Heat-bath dynamics of a binary source with two bits of memory

A doubly infinite stationary sequence of bits continues with a 1 after 00, 01, 10 and 11 with probabilities 1/4, 1/2, 1/3 and 3/4. At rate 1 each site is redrawn given all the others. Bound the generator's gap Δ in equilibrium.

All bounds are rounded outwards (lower ones down, upper ones up), and net rates are rounded down. The percentage width comes from the printed bounds, as does the percentage after “at least”, which is rounded down.

Minus the generator is H = Σhᵢ, with projectors hᵢ = 1 − (conditional average over site i). In each context, with a dot for that site, the odds of 0:1 are
81:16 in 00·00
27:8 in 00·01 10·00
3:1 in 00·10 01·00
1:1 in 00·11 11·00
2:1 in 01·01 10·10
8:9 in 01·10
8:27 in 01·11 11·10
9:4 in 10·01
2:3 in 10·11 11·01
8:81 in 11·11

Path coupling gives Δ ≥ κ if a one-site difference between two copies always heals faster, by κ, than it spreads. It spreads to a neighbour at the difference of that neighbour's two flip rates. The worst contexts, one for each net rate:
context | healing rate | spreading rates at offsets −2,−1,1,2 | net
1001·1101 | 1 | 4/15, 19/70, 46/105, 4/15 | −17/70
0111·1101 | 1 | 144/595, 138/445, 46/105, 4/15 | −0.257
0011·1100 | 1 | 1/4, 46/105, 46/105, 1/4 | −79/210
0011·1101 | 1 | 1/4, 46/105, 46/105, 4/15 | −11/28
1011·1101 | 1 | 4/15, 46/105, 46/105, 4/15 | −43/105
So it fails.

H² is H plus anticommutators, and only nearby ones can be negative. They obey {hᵢ,hⱼ} ≥ −c(hᵢ + hⱼ), with c the largest canonical correlation below 1 between the two sites, given the rest. The leading cases at each distance, one for each nonzero value:
context | joint weights | c²
00··10 | [[27,9], [8,9]] | 171²/(36·17·35·18) = 361/4760
00··11 | [[27,27], [8,27]] | 513²/(54·35·35·54) = 361/4900
01··01 | [[18,8], [6,9]] | 114²/(26·15·24·17) = 361/4420
01··10 | [[16,8], [8,27]] | 368²/(24·35·24·35) = 2116/11025
01··11 | [[16,24], [8,81]] | 1104²/(40·89·24·105) = 2116/15575
10··11 | [[18,18], [8,27]] | 342²/(36·35·26·45) = 361/4550
11··11 | [[16,24], [24,243]] | 3312²/(40·267·40·267) = 19044/198025
00·1·00 | [[3,1], [1,1]] | 2²/(4·2·4·2) = 1/16
00·1·01 | [[6,3], [2,3]] | 12²/(9·5·8·6) = 1/15
00·1·10 | [[24,27], [8,27]] | 432²/(51·35·32·54) = 36/595
01·1·01 | [[16,8], [18,27]] | 288²/(24·45·34·35) = 0.0645
01·1·10 | [[64,72], [72,243]] | 10368²/(136·315·136·315) = 0.0586
10·1·01 | [[4,2], [2,3]] | 8²/(6·5·6·5) = 16/225
10·1·11 | [[16,54], [8,81]] | 864²/(70·89·24·135) = 0.0370
So c ≤ 46/105 and 4/15 at distances 1 and 2: H² ≥ (1 − 2Σc)H has coefficient −0.410 and fails.

The transfer matrix on 00, 01, 10, 11 is [[9,3,0,0], [0,0,6,6], [8,4,0,0], [0,0,3,9]]/12. From (4x + 1)(x − 1)(12x² − 9x + 1) = 0 its top eigenvalue is 1, with left vector (8, 3, 3, 6) and right (1, 1, 1, 1). So P(000) = 3/10, P(001) = 1/10, P(010) = 3/40, P(011) = 3/40, P(100) = 1/10, P(101) = 1/20, P(110) = 3/40, P(111) = 9/40.

Upper bounds. A test function Σₓe^(ikx)uₓ gives Δ ≤ f/S, its Dirichlet form over its variance, per site. Below, [w] is 1 where the string w occurs and 0 elsewhere. For u = [0] at k = 0, f sums probability × rate × |change|² over one direction of each move that contributes: 00(1→0)00 1/30 × 81/97 × 1; 00(1→0)01 1/60 × 27/35 × 1; 00(1→0)10 1/80 × 3/4 × 1; 00(1→0)11 3/80 × 1/2 × 1; 10(1→0)00 1/60 × 27/35 × 1; 10(1→0)01 1/120 × 9/13 × 1; 10(1→0)10 1/160 × 2/3 × 1; 10(1→0)11 3/160 × 2/5 × 1; 01(1→0)00 1/80 × 3/4 × 1; 01(1→0)01 1/160 × 2/3 × 1; 01(1→0)10 9/640 × 8/17 × 1; 01(1→0)11 27/640 × 8/35 × 1; 11(1→0)00 3/80 × 1/2 × 1; 11(1→0)01 3/160 × 2/5 × 1; 11(1→0)10 27/640 × 8/35 × 1; 11(1→0)11 81/640 × 8/89 × 1. S is the Fourier sum of the covariances at all distances, and both come from unrounded values. The best few distinct bounds from each length of string, with k the best multiple of π/2 or π/3 for each u:
u | mean | covariance at distance 0, 1, … | k | S | f | Δ ≤
[0] | 11/20 | 99/400, 39/400, 29/400 | 0 | 3219/4000 | 0.176 | 0.219
[00] | 2/5 | 6/25, 7/50, 13/200 | 0 | 108/125 | 0.317 | 0.367
[11] | 3/10 | 21/100, 27/200, 63/800 | 0 | 891/1000 | 0.2287 | 0.257
[000] | 3/10 | 21/100, 27/200, 63/800 | 0 | 831/1000 | 0.415 | 0.500
[111] | 9/40 | 279/1600, 189/1600, 243/3200 | 0 | 0.7937 | 0.2386 | 0.301
[1111] | 27/160 | 0.140, 0.0981, 0.0664, 0.0427 | 0 | 0.6848 | 0.2457 | 0.359
Optimizing u on 3, 4, 5, 7, 9 sites (4, 8, 16, 64, 256 parameters, 0.3 s) gives Δ ≤ 0.2075, 0.2069, 0.2066, 0.2064, 0.2064 at k = 0.

Lower bounds. Let εₘ be the least nonzero level of m consecutive terms with the worst fixed boundary. Terms more than 2 apart commute, so their products are ≥ 0, and ‖h‖ ≤ 1. Squaring the block and adding its translates, as Knabe did, then gives Δ ≥ (mεₘ − 2²)/(m − 2), which no length below makes positive. A semidefinite program also finds a γ for which H² − γH splits into positive m-term pieces and positive distant products, so Δ ≥ γ.
m | largest matrix | εₘ ≥ | that boundary | unknowns in the program | γ | seconds
3 | 8 | 0.4371 | 01…10 | 96 | 0.182 | 0.05
4 | 16 | 0.3595 | 01…10 | 448 | 0.193 | 0.1
5 | 32 | 0.3185 | 01…10 | 1920 | 0.1993 | 2
6 | 64 | 0.2916 | 01…10 | – | not run | 0.04
7 | 128 | 0.2738 | 01…10 | – | not run | 0.1
8 | 256 | 0.2611 | 01…10 | – | not run | 0.5

So 0.1993 ≤ Δ ≤ 0.2064, a width of 3.4% of the upper bound. The level ε₈ exceeds Δ by at least 26%.